An infinite sheet of corner-sharing squares of PbH₂, with a cell of 8.8 bohr and model ions

The sheet has two perpendicular axes of 8.8 bohr, and each cell holds Pb at (0, 0, 0) and H at (1/2, 0, 0), (0, 1/2, 0), given as two fractions of those axes and a height z in bohr. The atoms are clamped model ions, with Z = 4, r_c = 1.15 for Pb, and Z = 1, r_c = 0 for H (a bare nucleus). They repel as point charges, and attract an electron by −Z[erf(2r/r_c + 2) + erf(2r/r_c − 2)]/2r. Electrons, N = 6 per cell, move in all of three-dimensional space with kinetic energy p²/2 and repulsion 1/r (atomic units). Bound the ground-state energy per cell, e, in the limit of large periodic supercells. Then do the same for a second geometry (trigonal-prismatic (1H) layer), with N = 6. That sheet has two axes of 6.6 bohr at 120°, and each cell holds Pb at (0, 0, 0) and H at (1/3, 2/3, 2.8), (1/3, 2/3, −2.8), given as two fractions of those axes and a height z in bohr.

Bounds are rounded outwards (lower ones down, upper ones up). Gaps, percentages and bounds on energy differences come from the printed numbers.

From below. Replace the repulsion by erf(r/s)/r with s = 2.2, which is smaller and has a positive Fourier transform. Its energy then lies above its tangent at any reference charge (Onsager). Neutralize each ion by Gaussian clouds ∝ exp(−r²/w²), with the charges Pb 2.1 (w = 2.5) + 1.9 (w = 2.4); H 0.6 (w = 0.48) + 0.4 (w = 0.84). The electrons become independent, and a cloud of charge q adds q erf(r/√(w² + s²))/r to its ion's potential, which makes it short-ranged:

r | 0.7 | 1 | 3 | 4 | 6
Pb | 0.58 | −0.095 | −0.26 | −0.086 | −0.0067
H | −0.95 | −0.54 | −0.021 | −0.0034 | ≈ 0

The constants per cell are −N/(s√π) = −1.539 for the electrons' self-energy, −2.672 for the clouds', and 0.241 from the leftover repulsions Σqq′ erfc(d/√(w² + w′² + s²))/d between sites at distance d. They come from these pairs, at unrounded d:

pair | d | number per cell | energy
Pb–H | 4.400 | 4 | 0.232
Pb–Pb | 8.800 | 2 | 0.009
others | – | – | 0.0003

Neumann walls can only lower the levels, so cut space at a centred slab of thickness 12. Outside it the potential exceeds −0.0068, so nothing there lies below the Fermi level, −0.106. Each screened ion's potential is negative from the walls on, so adding its mirror images lowers the potential inside and makes it periodic. Those bands are certified with 4221 cosine and plane waves, where a Schur complement for the others costs 0.026, and on 64 k-points, where concavity in k costs 0.012. With both allowances they sum to at least −1.520, and the occupied ones, with all but the farthest waves' part of that complement, are:

band | parity | near k = 0 | sampled range | electrons | energy
1 | even in z | −0.369 | −0.369 to −0.312 | 2 | −0.691
2 | even in z | −0.195 | −0.256 to −0.195 | 2 | −0.476
3 | even in z | −0.106 | −0.247 to −0.106 | 2 | −0.335
The energies total −1.502. Concavity, the farthest waves and rounding take off another 0.018.

From above. Take Bloch orbitals that vanish on the walls (3972 waves, periodic parts frozen around each of 16 k-points). Confining the electric field to the slab can only raise its energy (Thomson), which bounds the electrostatics by an Ewald sum over mirror images, whose cores only repel. The freezing damps exchange at separation r by no more than a factor 1 − (r/19)², and what lies beyond is negative and dropped.

trial state | kinetic | ions and Hartree ≤ | exchange ≤ | e ≤ | time
unpolarized | 1.866 | −4.813 | −1.340 | −4.28 | 7 s

The lower bound depends on the clouds as follows, each with its own s. The sums list the three constants in the order above, and gaps are relative to the trial state's exchange energy.

clouds | s | constants + bands | e ≥ | gap to −4.28, over 1.340 | time
points (w = 0) | 3.1 | −1.092 − 3.276 + 0.166 − 1.746 | −5.95 | 125% | 34 s
Pb 4 (w = 2.4); H 1 (w = 0.64) | 2.2 | −1.539 − 2.706 + 0.229 − 1.473 | −5.49 | 90% | 35 s
Pb 2.1 (w = 2.5) + 1.9 (w = 2.4); H 0.6 (w = 0.48) + 0.4 (w = 0.84) | 2.2 | −1.539 − 2.672 + 0.241 − 1.520 | −5.49 | 90% | 37 s

At fixed clouds, s trades two losses, measured here in the best trial state: the dropped repulsion erfc(r/s)/r, mirror images included, and the energy of the density's fluctuations about its mean.

s | dropped repulsion | fluctuations | constants + bands | e ≥
0.99 | 0.130 | 2.20 | −3.419 − 3.349 + 0.084 − 0.290 | −6.98
1.5 | 0.277 | 1.15 | −2.257 − 3.033 + 0.130 − 0.658 | −5.82
2.2 | 0.546 | 0.580 | −1.539 − 2.672 + 0.241 − 1.520 | −5.49
2.8 | 0.828 | 0.365 | −1.209 − 2.408 + 0.384 − 2.348 | −5.59
3.3 | 1.09 | 0.263 | −1.026 − 2.215 + 0.535 − 3.060 | −5.77

The walls can also be moved in. The spreads are the electrons' uncertified rms z.

slab | potential outside ≥ | e ≥ (Neumann) | spread | e ≤ (Dirichlet) | spread
7 | −0.18 | −5.62 | some at the floor | −4.17 | 1.11
10 | −0.027 | −5.50 | 1.22 | −4.27 | 1.27
12 | −0.0068 | −5.49 | 1.20 | −4.28 | 1.30

So −5.49 ≤ e ≤ −4.28, a gap of 0.202 per electron. Per cell it is 90% of the trial exchange energy and 28% of the upper bound's size. Narrowing the slab to 7 costs 0.13 below and 0.11 above, and there the proved floor outside, which is not sharp, limits the Fermi level. At s = 2.2 the two losses make up 45.1% and 47.9% of the gap, and the band sum's allowances 3.1%, which leaves 3.9% for the rest.

The second sheet. With s = 2.1 and the clouds Pb 4 (w = 2.4); H 0.6 (w = 0.74) + 0.4 (w = 1.5), the pair terms include 0.242 from 6 Pb–H at 4.729, 0.141 from 3 Pb–Pb at 6.600 and 0.002 from 6 Pb–H at 8.119. In a slab of 14, the floor outside is −0.0044 and the bands fill to −0.130:

band | parity | near k = 0 | sampled range | electrons | energy
1 | even in z | −0.448 | −0.448 to −0.294 | 2 | −0.748
2 | odd in z | −0.282 | −0.282 to −0.195 | 2 | −0.461
3 | even in z | −0.109 | −0.275 to −0.109 | 1.72 | −0.368
4 | even in z | 0.063 | −0.175 to 0.063 | 0.28 | −0.043
The energies total −1.620. Concavity, the farthest waves and rounding take off another 0.014.

trial state | kinetic | ions and Hartree ≤ | exchange ≤ | e ≤ | time
unpolarized | 1.854 | −4.820 | −1.328 | −4.29 | 21 s

clouds | s | constants + bands | e ≥ | gap to −4.29, over 1.328 | time
points (w = 0) | 2.9 | −1.167 − 3.502 + 0.119 − 1.520 | −6.07 | 134% | 74 s
Pb 4 (w = 2.4); H 1 (w = 1.1) | 2.1 | −1.612 − 2.693 + 0.385 − 1.636 | −5.56 | 96% | 84 s
Pb 4 (w = 2.4); H 0.6 (w = 0.74) + 0.4 (w = 1.5) | 2.1 | −1.612 − 2.697 + 0.386 − 1.634 | −5.56 | 96% | 93 s

s | dropped repulsion | fluctuations | constants + bands | e ≥
0.95 | 0.122 | 2.35 | −3.563 − 3.208 + 0.149 − 0.340 | −6.97
1.5 | 0.293 | 1.16 | −2.257 − 2.965 + 0.230 − 0.811 | −5.81
2.1 | 0.567 | 0.643 | −1.612 − 2.697 + 0.386 − 1.634 | −5.56
2.6 | 0.868 | 0.431 | −1.302 − 2.485 + 0.584 − 2.459 | −5.67
3.2 | 1.32 | 0.289 | −1.058 − 2.253 + 0.908 − 3.605 | −6.01

slab | potential outside ≥ | e ≥ (Neumann) | spread | e ≤ (Dirichlet) | spread
11 | −0.053 | −5.59 | 2.25 | −4.26 | 2.13
12 | −0.024 | −5.57 | 2.22 | −4.28 | 2.17
14 | −0.0044 | −5.56 | 2.19 | −4.29 | 2.21

So −5.56 ≤ e ≤ −4.29, a gap of 0.212 per electron. Per formula unit, the second energy minus the first lies between −1.28 and 1.20, though the upper bounds alone differ by −0.01.